A spin glass with unequal bonds on the Cairo pentagonal lattice, repeating every 24 sites

The infinite Cairo pentagonal lattice has sites (0,0), (4,4) of type A and (1,−3), (−3,−1), (3,1), (−1,3) of type B, repeated with periods (8,0) and (0,8), with metric R² = x² + y². Spins σ = ±1 have H = −Σ J σσ′, with bonds on the pairs at R² = 8 and those at 10. The couplings have periods (16,0) and (0,16). A cell's sites are a (1,−3), b (9,−3), c (−3,−1), d (5,−1), e (0,0), f (8,0), g (3,1), h (11,1), i (−1,3), j (7,3), k (4,4), l (12,4), m (1,5), n (9,5), o (−3,7), p (5,7), q (0,8), r (8,8), s (3,9), t (11,9), u (−1,11), v (7,11), w (4,12), x (12,12). Two letters name a bond, which may cross into the next cell. Unless listed, J = 1.

Sample 1: J = −1 on cx, ln; J = −2 on bv; J = 2 on ei, fj, im, qu, ux; J = −3 on eg, tx; J = 3 on dw, fh, jk, kp, mq.
Sample 2: J = −1 on au, bv, bx, ce, ch, il, ot, qs, rt, rv, sw; J = −2 on aw, cx; J = 2 on ae, ei, gk, hl, ux; J = 3 on df, dg, dw, jk, km, ln, lo, mq, qu.
Sample 3: J = −1 on bv, ch, cx, eg, nr, ot; J = −2 on df, qs; J = 2 on hl, km, rv, sw, ux; J = −3 on ae, bx, ce, ei, qu; J = 3 on aw, dg, jk, lo, vw.
Sample 4: J = −1 on ei, kp, rt, sw, tx; J = 2 on au, aw, bf, bx, dg, il, im, km, oq, qu; J = −3 on hl; J = 3 on ae, bv, eg, fh, fj, gk, jk, rv.

Bound each sample's ground-state energy per cell, E₀, over all configurations of the infinite lattice.

Per cell, E = −S + 2W, where S is the sum of the strengths |J|, and W is that sum over the broken (positive) terms. A loop with a negative product of J is frustrated: it must break a bond. If such loops are weighted so that those through each term add to at most its strength, their total weight is at most W. Those tried here repeat no letter, and loops must close in the infinite lattice.

Sample 1 has S = 60. Its shortest candidates have 5 terms (aecxu, aegdw, bfdwv, bfhcx, egkmi, fhlnj, lnrto, oquxt), and the best weights give W ≥ 5. Breaking ae, bf, gk, hl, ot in every cell would pay for these, but gives ceilnjfh no break. Allowing up to 8, 9, 10, 11 terms (30, 34, 38, 98 candidates) gives 11/2, 11/2, 11/2, 6.
The certificate puts weight 1 on egkmi; 1/2 on aegdw, aecxu, bfhcx, bfdwv, fhlnj, oquxt, ilotxuqm, ceilnrpkjfh, dfjkpsqmieg, fhloquxtrnj. So E₀ ≥ −60 + 2·6 = −48.
Setting σ = +1 only on b, g, x breaks bf, dg, gk, ln, ux, so W = 6 and E₀ = −48. The shortest loops proved 83% of W. A ground state can break terms with spare strength only at zero density, and here these are au, aw, bv, bx, dw, eg, fh, jk, kp, mq, pr, ps, qs, qu, rt, rv, sw, tx, vw.

Sample 2 has S = 65. Its shortest candidates have 5 terms (aecxu, aegdw, bfdwv, bfhcx, ceilh, iloqm, kmqsp, oquxt), and the best weights give W ≥ 5. Breaking bf, ce, eg, kp, oq in every cell would pay for these, but gives aeimkgdw no break. Allowing up to 8 terms (28 candidates) gives 6.
The certificate puts weight 1 on aegdw, bfdwv, ceilh, kmqsp, oquxt, aeimkgdw. So E₀ ≥ −65 + 2·6 = −53.
Setting σ = +1 only on a, c, o, s, t, v, x, and reversing all spins with each step of (16,0), breaks ae, ch, oq, ps, vw, so W = 6 and E₀ = −53. The shortest loops proved 83% of W. Strength is spare on au, bx, cx, df, dg, fh, fj, gk, hl, jk, jn, km, ln, lo, mq, nr, pr, qu, rt, rv, sw, ux.

Sample 3 has S = 67. Its shortest candidates have 5 terms (aecxu, bfhcx, ceilh, dfjkg, jkprn, kmqsp), and the best weights give W ≥ 4. Breaking cx, fj, il, kp in every cell would pay for these, but gives ceimqolh no break. Allowing up to 8 terms (26 candidates) gives 5.
The certificate puts weight 1 on aecxu, ceilh, kmqsp, dfhlnjkg, dfjkmieg. So E₀ ≥ −67 + 2·5 = −57.
Setting σ = +1 only on b, e, f, h, l, n, o, q breaks cx, fj, il, jn, mq, so W = 5 and E₀ = −57. The shortest loops proved 80% of W. Strength is spare on ae, aw, bf, bv, bx, ce, dg, dw, ei, jk, lo, nr, oq, ot, pr, qs, qu, rt, rv, sw, tx, ux, vw.

Sample 4 has S = 68. Its shortest candidates have 5 terms (auqsw, egkmi, fhlnj, jkprn, kmqsp, lnrto, oquxt, prvws), and the best weights give W ≥ 9/2. Breaking ei, jn, ot in every cell and ps, qs, sw in 1/2 of the cells would pay for these, but gives cegkmilh no break. Allowing up to 8 terms (26 candidates) gives 5.
The certificate puts weight 1 on egkmi, fhlnj, oquxt, prvws, cegkmilh. So E₀ ≥ −68 + 2·5 = −58.
Setting σ = −1 only on a, b, c, d, e, f, g, h, j, k, t, and reversing all spins with each step of (0,16), breaks jn, km, ot, sw, so W = 5 and E₀ = −58. The shortest loops proved 90% of W.

All this took 0.4 s, with the cell's loops already listed.